Blume–Emery–Griffiths model on the breathing pyrochlore lattice, with J₁, J₂, J₃, K₁ and D

The infinite breathing pyrochlore lattice has sites (0,0,0), (2,2,0), (2,0,2), (0,2,2), repeated with periods (5,5,0), (5,0,5) and (0,5,5), with metric R² = x² + y² + z². Each site has a spin S = 0 or ±1, and H = Σ J SᵢSⱼ + Σ K Sᵢ²Sⱼ² + Σ D Sᵢ², counting each pair once, with couplings labelled by symmetry class.

class | R² | example | pairs per site
1 | 8 | (0,0,0) to (2,2,0) | 3/2
2 | 18 | (−3,−3,0) to (0,0,0) | 3/2
3 | 38 | (0,0,0) to (5,−3,2) | 6

Bound the ground-state energy per site, E₀, for (J₁, J₂, J₃, K₁, D) = (3, 1, −1, −3, 6), (−3, −2, 1, −1, 5), (5, −2, 1, 4, 1) and (6, 1, −1, 3, −1).

With spatial averages Q = ⟨S²⟩, C = ⟨SᵢSⱼ⟩ and X = ⟨Sᵢ²Sⱼ²⟩, the energy per site is E = (3/2)J₁C₁ + (3/2)J₂C₂ + 6J₃C₃ + (3/2)K₁X₁ + DQ. An inequality that holds in every state of a small cluster can be averaged over all the cluster's symmetry images. That makes it a linear constraint on these moments in any configuration, periodic or not. Below, a, b, c, … are the values on a cluster's sites, in order, and brackets give the classes of their pairs. Each step adds a constraint that the last optimum violates, and minimizes E again. The steps were picked from a wider search, with the final certificate known.

For (3, 1, −1, −3, 6), E = 6Q + (9/2)C₁ + (3/2)C₂ − 6C₃ − (9/2)X₁. Term by term, E ≥ −33/2 at the moments (Q, C₁, C₂, C₃, X₁) = (0, −1, −1, 1, 1).
On the pair a (0,0,0), b (5,−3,2) [in class 3], the integer N = b−a has ⟨N⟩ = 0 and ⟨N²⟩ = 2Q − 2C₃, so N(N−1) ≥ 0 gives L₁ = Q − C₃ ≥ 0. It was −1 at the last optimum; now linear programming gives E ≥ −21/2 at (0, −1, −1, 0, 1).
On (0,0,0), (2,2,0) [in class 1], a² + b² − 2a²b² ≥ 0 in all 3² states, so L₂ = Q − X₁ ≥ 0. It was −1, but (1, −1, −1, 1, 1) still reaches −21/2.
On the triangle a (−5,2,−3), b (−3,−3,0), c (0,0,0) [bc in class 2; ab, ac in 3], (b+c−2a)(b+c−2a−1) ≥ 0 gives L₃ = 3Q + C₂ − 4C₃ ≥ 0. It was −2; now E ≥ −15/2 at (1, −1, −1, 1/2, 1).
On (0,0,0), (2,2,0), (5,−3,2) [ab in 1; ac, bc in 3], a² + b² + ab − ac − bc − a²b² ≥ 0 in all 3³ states, so L₄ = 2Q + C₁ − 2C₃ − X₁ ≥ 0. It was −1; now E ≥ −9/2 at (1, −1, −1, 0, 1).
On (0,0,0), (2,2,0), (2,0,2) [all pairs in class 1], 2a² + 2b² + 2c² + 3ab + 3ac + 3bc − a²b² − a²c² − b²c² ≥ 0 in all 3³ states, so L₅ = 2Q + 3C₁ − X₁ ≥ 0. It was −2; now E ≥ −7/2 at (1, −1/3, −1, 1/3, 1).
On (−3,0,−3), (−3,−3,0), (0,0,0) [all pairs in class 2], ab + ac + bc ≥ −1 in all 3³ states, so L₆ = 1 + 3C₂ ≥ 0. It was −2; now E ≥ −5/2 at (1, −1/3, −1/3, 1/3, 1).
The certificate is E + 5/2 = 3L₄ + (1/2)L₅ + (1/2)L₆ + (1 − Q) + (1 − X₁), in which no term is negative. From above, a search of periodic cells suggests S = −1 where 2x + y ≡ 0, 6, 7, 9 mod 10; otherwise S = +1 (8-site cell). Per cell SᵢSⱼ sums to −4 over 12, −4 over 12 and 16 over 48 pairs, which matches the optimum, so E₀ = −5/2.
Relative to the ordering energy (a uniformly random configuration’s energy minus this one’s), 2 + 5/2 = 9/2, the gap went 311%, 178%, 178%, 111%, 44%, 22%, 0, and dropping one constraint reopens it to 44% (L₄), 22% (L₅) or 22% (L₆). For general couplings the multipliers are −3J₃ on L₄, (J₁ + 2J₃)/2 on L₅, J₂/2 on L₆, J₁ − 4J₃ − D on (1 − Q) and (4J₃ − J₁ − 3K₁)/2 on (1 − X₁). Varying D alone, the proof holds for D ≤ 7.

For (−3, −2, 1, −1, 5), E = 5Q − (9/2)C₁ − 3C₂ + 6C₃ − (3/2)X₁. With L₁ to L₆, E ≥ −27/2 at (0, 1, 1, −1, 0).
On the sites of L₂, (a−b)(a−b−1) ≥ 0 gives L₇ = Q − C₁ ≥ 0. It was −1; now E ≥ −10 at (1, 1, 1, −1, 1).
On (−3,−3,0), (0,0,0), (2,0,2) [bc in 1; ab in 2; ac in 3], (2b−a−c)(2b−a−c−1) ≥ 0 gives L₈ = 3Q − 2C₁ − 2C₂ + C₃ ≥ 0. It was −2; now E ≥ −7 at (1, 1, 0, −1, 1).
On the sites of L₈, (3b−a−2c)(3b−a−2c−1) ≥ 0 gives L₉ = 7Q − 6C₁ − 3C₂ + 2C₃ ≥ 0. It was −1; now E ≥ −13/2 at (1, 2/3, 1/3, −1, 1).
On (−5,2,−3), (0,0,0), (−3,5,2) [all pairs in class 3], ab + ac + bc ≥ −1 in all 3³ states, so L₁₀ = 1 + 3C₃ ≥ 0. It was −2; now E ≥ −11/3 at (1, 7/9, 5/9, −1/3, 1).
On the sites of L₈, b² + c² − ab + ac − bc − b²c² ≥ 0 in all 3³ states, so L₁₁ = 2Q − C₁ − C₂ + C₃ − X₁ ≥ 0. It was −2/3; now E ≥ −8/3 at (1, 1, 1/9, −1/3, 5/9).
On the sites of L₂, −ab + a²b² ≥ 0 in all 3² states, so L₁₂ = −C₁ + X₁ ≥ 0. It was −4/9; now E ≥ −2 at (1, 1, −1/3, −1/3, 1).
The certificate is E + 2 = L₁₀ + 3L₁₁ + (3/2)L₁₂ + (1 − Q). Take S = −1 where y ≡ 0 mod 2; otherwise S = +1 (8-site cell). Per cell SᵢSⱼ sums to 12 over 12, −4 over 12 and −16 over 48 pairs, which matches the optimum, so E₀ = −2.
Relative to the ordering energy, 8/3 + 2 = 14/3, the gap went 246%, 171%, 107%, 96%, 36%, 14%, 0, and dropping one constraint reopens it to 43% (L₁₀), 36% (L₁₁) or 14% (L₁₂). The simpler choice of S = 0 everywhere has moments (0, 0, 0, 0, 0), so the certificate's nonzero terms are L₁₀ = 1 and 1 − Q = 1, and it lies 1 + 1 = 2 above the lower bound.

For (5, −2, 1, 4, 1), E = Q + (15/2)C₁ − 3C₂ + 6C₃ + 6X₁. With L₁ to L₁₂, E ≥ −9 at (1, −2/3, 1, −1/3, 0).
On the sites of L₂, ab + a²b² ≥ 0 in all 3² states, so L₁₃ = C₁ + X₁ ≥ 0. It was −2/3; now E ≥ −29/6 at (2/3, −1/3, 1, −1/3, 1/3).
On (−3,−3,0), (0,0,0) [in class 2], (b−a)(b−a−1) ≥ 0 gives L₁₄ = Q − C₂ ≥ 0. It was −1/3; now E ≥ −19/4 at (1, −1/2, 1, −1/3, 1/2).
On the sites of L₂, −a² − b² + a²b² ≥ −1 in all 3² states, so L₁₅ = 1 − 2Q + X₁ ≥ 0. It was −1/2; now E ≥ −23/6 at (2/3, −1/3, 2/3, −1/3, 1/3).
On the regular tetrahedron a (0,0,0), b (2,2,0), c (2,0,2), d (0,2,2), add these lines, whose means follow the arrows:
  −2(a² + b² + c² + d²) → −8Q
  ab + ac + ad + bc + bd + cd → 6C₁
  a²b² + a²c² + a²d² + b²c² + b²d² + c²d² → 6X₁
Over 3⁴ states the least sum is −4, so L₁₆ = 2 − 4Q + 3C₁ + 3X₁ ≥ 0. It was −2/3; now E ≥ −27/8 at (1/2, −1/4, 1/2, −1/3, 1/4).
On the tetrahedron a (−3,−3,0), b (0,0,0), c (2,0,2), d (0,2,2), add:
  2a² → 2Q
  cd − (bc + bd) → −C₁
  −2ab → −2C₂
  2(ac + ad) → 4C₃
  b²c² + b²d² + c²d² → 3X₁
Over 3⁴ states the least sum is 0, so L₁₇ = 2Q − C₁ − 2C₂ + 4C₃ + 3X₁ ≥ 0. It was −1/3; now E ≥ −83/28 at (4/7, −11/42, 4/7, −1/3, 5/14).
On a (−3,−3,0), b (0,0,0), c (2,2,0), d (2,0,2), e (0,2,2), add:
  2a² + b² + d² + e² → 5Q
  2de + bc + cd + ce → 5C₁
  −2ab → −2C₂
  2(ad + ae) → 4C₃
Over 3⁵ states the least sum is 0, so L₁₈ = 5Q + 5C₁ − 2C₂ + 4C₃ ≥ 0. It was −13/14; now E ≥ −9/4 at (1/2, −1/6, 1/2, −1/6, 1/6).
The certificate is E + 9/4 = (5/8)L₁₃ + (9/8)L₁₆ + (2/3)L₁₇ + (5/6)L₁₈. Take S = −1 at (0,−3,−3), (−3,0,−3), (−3,−3,0), (0,0,0); S = +1 at (5,2,−3), (2,5,−3), (2,2,0), (5,5,0); otherwise S = 0, with periods (10,0,0), (0,10,0), (0,0,10) (16-site cell). Per cell SᵢSⱼ sums to −4 over 24, 12 over 24 and −16 over 96 pairs, which matches the optimum, so E₀ = −9/4.
Relative to the ordering energy, 10/3 + 9/4 = 67/12, the gap went 121%, 46%, 45%, 28%, 20%, 13%, 0, and dropping one constraint reopens it to 2.0% (L₁₃), 8.1% (L₁₆), 14% (L₁₇) or 13% (L₁₈). For general couplings the multipliers are (J₁ + 9J₂ − 32J₃ + 11K₁ + 6D)/8 on L₁₃, (−3J₂ − 6J₃)/2 on L₁₄, (J₁ − 3J₂ + 4J₃ − K₁ − 2D)/8 on L₁₆, (5J₃ + K₁ − J₁)/6 on L₁₇ and (J₁ + 4J₃ − K₁)/6 on L₁₈. Varying J₃ alone, the proof holds for 1/5 ≤ J₃ ≤ 1.

For (6, 1, −1, 3, −1), E = −Q + 9C₁ + (3/2)C₂ − 6C₃ + (9/2)X₁. With L₁ to L₁₈, E ≥ −59/16 at (1/2, −5/24, −1/3, 7/24, 5/24).
On the regular tetrahedron a (0,−3,−3), b (−3,0,−3), c (−3,−3,0), d (0,0,0), add:
  a² + b² + c² + d² → 4Q
  2(ab + ac + ad + bc + bd + cd) → 12C₂
Over 3⁴ states the least sum is 0, so L₁₉ = Q + 3C₂ ≥ 0. It was −1/2; now E ≥ −7/2 at (1/2, −1/6, −1/6, 1/3, 1/6).
On a (5,0,−5), b (7,0,−3), c (5,2,−3), d (5,−5,0), e (7,−3,0), f (0,0,0), g (2,2,0), k (5,−3,2), l (2,0,2), add:
  4(a² + b² + c² + d² + e² + f² + g² + k² + l²) → 36Q
  7(ab + ac + de + dk + fg + fl) + 4(bc + ek + gl) → 54C₁
  −8(be + cg + kl) → −24C₂
  −4(bg + bk + ce + cl + el + gk) − 7(ae + ag + bd + cf + dl + fk) → −66C₃
  4(bl + ck + eg) − 4(ad + af + df) → 0, in a further class 4, with R² = 50
Over 3⁹ states the least sum is 0, so L₂₀ = 6Q + 9C₁ − 4C₂ − 11C₃ ≥ 0. It was −3/2; now E ≥ −11/4 at (1/2, 0, −1/6, 1/3, 0).
On the sites of L₅, −a² − b² − c² + a²b² + a²c² + b²c² ≥ −1 in all 3³ states, so L₂₁ = 1 − 3Q + 3X₁ ≥ 0. It was −1/2; now E ≥ −59/22 at (1/2, −1/6, −1/6, 13/66, 1/6).
The certificate is E + 59/22 = (3/11)L₁₃ + (14/11)L₁₆ + (27/22)L₁₉ + (6/11)L₂₀ + (3/22)L₂₁. Take S = −1 at (0,−3,−13), (0,10,−10), (0,−8,−8), (2,0,−8), (5,7,−8), (2,−3,−5), (0,5,−5), (0,15,−5), (0,−13,−3), (5,2,−3), (2,−8,0), (0,0,0), (0,10,0), (2,−10,2), (5,−3,2), (5,7,2), (0,−5,5), (0,5,5), (5,−8,7), (5,2,7), (−3,10,7), (0,−10,10), (0,0,10), (−3,7,10), (0,12,12), (0,−5,15); S = +1 at (0,−10,−10), (5,−3,−8), (0,2,−8), (0,12,−8), (−3,−8,−5), (5,0,−5), (5,10,−5), (2,−5,−3), (0,7,−3), (0,−10,0), (−3,−3,0), (5,5,0), (0,−8,2), (0,2,2), (2,10,2), (5,0,5), (−3,12,5), (0,−3,7), (0,7,7), (2,15,7), (5,−5,10), (5,5,10), (0,10,10), (0,−8,12), (2,0,12), (2,7,15); otherwise S = 0, with periods (10,0,0), (5,25,0), (5,0,25) (100-site cell). Per cell SᵢSⱼ sums to −26 over 150, −26 over 150 and 108 over 600 pairs, and the moments are (13/25, −13/75, −13/75, 9/50, 1/5), so −59/22 ≤ E₀ ≤ −63/25. The gap, (3/11)·(2/75) + (6/11)·(41/150) + (3/22)·(1/25) = 89/550, comes from L₁₃ = 2/75, L₂₀ = 41/150 and L₂₁ = 1/25. The search did not close it.
Relative to the ordering energy, 4/3 + 63/25 = 289/75, the gap went 30%, 25%, 6.0%, 4.2%, and dropping one constraint widens it to 5.8% (L₁₃), 26% (L₁₆), 20% (L₁₉), 25% (L₂₀) or 6.0% (L₂₁). The simpler choice of S = −1 where x − z ≡ 2, 3 mod 10; S = +1 for 7, 8; otherwise S = 0 (8-site cell) has moments (1/2, −1/6, −1/6, 1/6, 1/6), so the certificate's nonzero term is L₂₀ = 1/3, and it lies (6/11)·(1/3) = 2/11 above the lower bound.

The searches whose results were kept took 2 s.